Free energy of a spin-1/2 Heisenberg cluster of seven sites

Quantum spins a, b, c, d, e, f, g of size 1/2 have H = ΣJ S·S′ = a·e + b·c + b·d + c·f + c·g + d·e + f·g. With ħ and Boltzmann's constant 1, bound F = −T ln Z at T = 1.

Bounds are rounded outwards (lower ones down, upper ones up), and the gaps between them come from the printed numbers.

There are 2⁷ = 128 states. With X = S(S + 1) = 3/4, the means mₙ of Hⁿ over them are m₁ = 0, m₂ = ΣJ²XX′/3 = (7×(3/4)²)/3 = 21/16 and, with one triangle, cfg, m₃ = (2/3)ΣΠ(JX) − ΣJ³XX′/6 = (2/3)(27/64) − (63/16)/6 = −3/8. Exact integer traces give the next ones as 1017/256, −225/64, 67965/4096, −52185/2048.

Adding angular momenta, e·(a + d) ≥ −1, b·(c + d) ≥ −1 and (c·f + c·g + f·g) ≥ −3/4, so H ≥ −11/4. Parallel spins give the ceiling 7/4.

Z/128 is the mean over the spectrum of φ(x) = exp(−x), whose derivatives alternate in sign. A Gauss, Radau or Lobatto rule replaces the spectrum by a few weighted nodes with the same first K moments. It fixes none, one or both of those two ends as nodes, and the others are the roots of an orthogonal polynomial. By Hermite's remainder it overestimates Z if it has a node at −11/4, and otherwise underestimates it.
K = 2: Radau gives (21/142) φ(−11/4) + (121/142) φ(21/44) ≈ 2.313 + 0.529, so F ≥ −5.897.
   Radau gives (7/10) φ(−3/4) + (3/10) φ(7/4) ≈ 1.482 + 0.052, so F ≤ −5.279.
K = 3: Lobatto gives (21/278) φ(−11/4) + 0.6988 φ(−15/56) + (51/226) φ(7/4) ≈ 1.182 + 0.913 + 0.039, so F ≥ −5.611.
   Gauss, from the roots of 112x² + 32x − 147, gives 0.43813 φ((−4 − √1045)/28) + 0.5619 φ((−4 + √1045)/28) ≈ 1.6034 + 0.2043, so F ≤ −5.444.
K = 4: Radau, from the roots of 2448x² − 1312x − 2253, gives (240/4967) φ(−11/4) + 0.53716 φ(−0.72809) + 0.4145 φ(1.264) ≈ 0.7558 + 1.1125 + 0.1171, so F ≥ −5.538.
   Radau, from the roots of 1008x² + 1568x − 363, gives 0.2422 φ(−1.760) + 0.5822 φ(0.2046) + (240/1367) φ(7/4) ≈ 1.408 + 0.474 + 0.031, so F ≤ −5.500.
K = 5: Lobatto, from the roots of 11792x² + 7328x − 7197, gives 0.03340 φ(−11/4) + 0.358076 φ(−1.15148) + 0.4596 φ(0.5300) + 0.1489 φ(7/4) ≈ 0.5225 + 1.1325 + 0.2705 + 0.0259, so F ≥ −5.521.
   Gauss, from the roots of 2560x³ + 2256x² − 7104x − 2001, gives 0.1499 φ(−2.049) + 0.5364 φ(−0.2660) + 0.3137 φ(1.434) ≈ 1.163 + 0.700 + 0.075, so F ≤ −5.513.
K = 6: Radau, from the roots of x³ − 0.086489x² − 2.2563x + 0.10901, gives 0.02507 φ(−11/4) + 0.2359 φ(−1.484) + 0.4789 φ(0.04827) + 0.2601 φ(1.522) ≈ 0.392 + 1.040 + 0.456 + 0.057, so F ≥ −5.518.
   Radau, from the roots of x³ + 2.08029x² − 0.909821x − 1.21344, gives 0.0998570 φ(−2.24479) + 0.42886 φ(−0.6576) + 0.34333 φ(0.8221) + 0.12795 φ(7/4) ≈ 0.942 + 0.828 + 0.151 + 0.022, so F ≤ −5.516.

Twenty traces took <0.01 s. Gaps are relative to −T ln 128 − F, which is 0.665 at the last row's midpoint.
K | F ≥ | F ≤ | gap
6 | −5.5176 | −5.5164 | 0.18%
7 | −5.51709 | −5.51693 | 0.024%
8 | −5.517024 | −5.517004 | 0.0030%
9 | −5.5170144 | −5.5170121 | 0.00035%
10 | −5.51701336 | −5.51701313 | 3.5×10⁻⁵%
For the lower bound at K = 6, the bond-by-bond floor −21/4 gives −5.5210, and the floor −2.68 from a certified diagonalization gives −5.5175.

The susceptibility has χT = tr M²e^(−H/T)/Z, with M = ΣSᶻ. The same rules bound that trace, on the spectrum weighted by M², and it is divided by the opposite bound on Z. The mean of M² over all states is ΣX/3 = 7/4, that of M²H is (2/9)ΣJXX′ = 7/8, and higher powers of H give 151/64, 271/128, 6327/1024, 10487/2048. With K = 12:
T | F ≥ | F ≤ | χT ≥ | χT ≤
4 | −19.576 | −19.575 | 1.534 | 1.535
2 | −10.042 | −10.041 | 1.333 | 1.334
1 | −5.518 | −5.517 | 0.998 | 0.999
1/2 | −3.619 | −3.618 | 0.605 | 0.606
1/4 | −2.982 | −2.980 | 0.336 | 0.340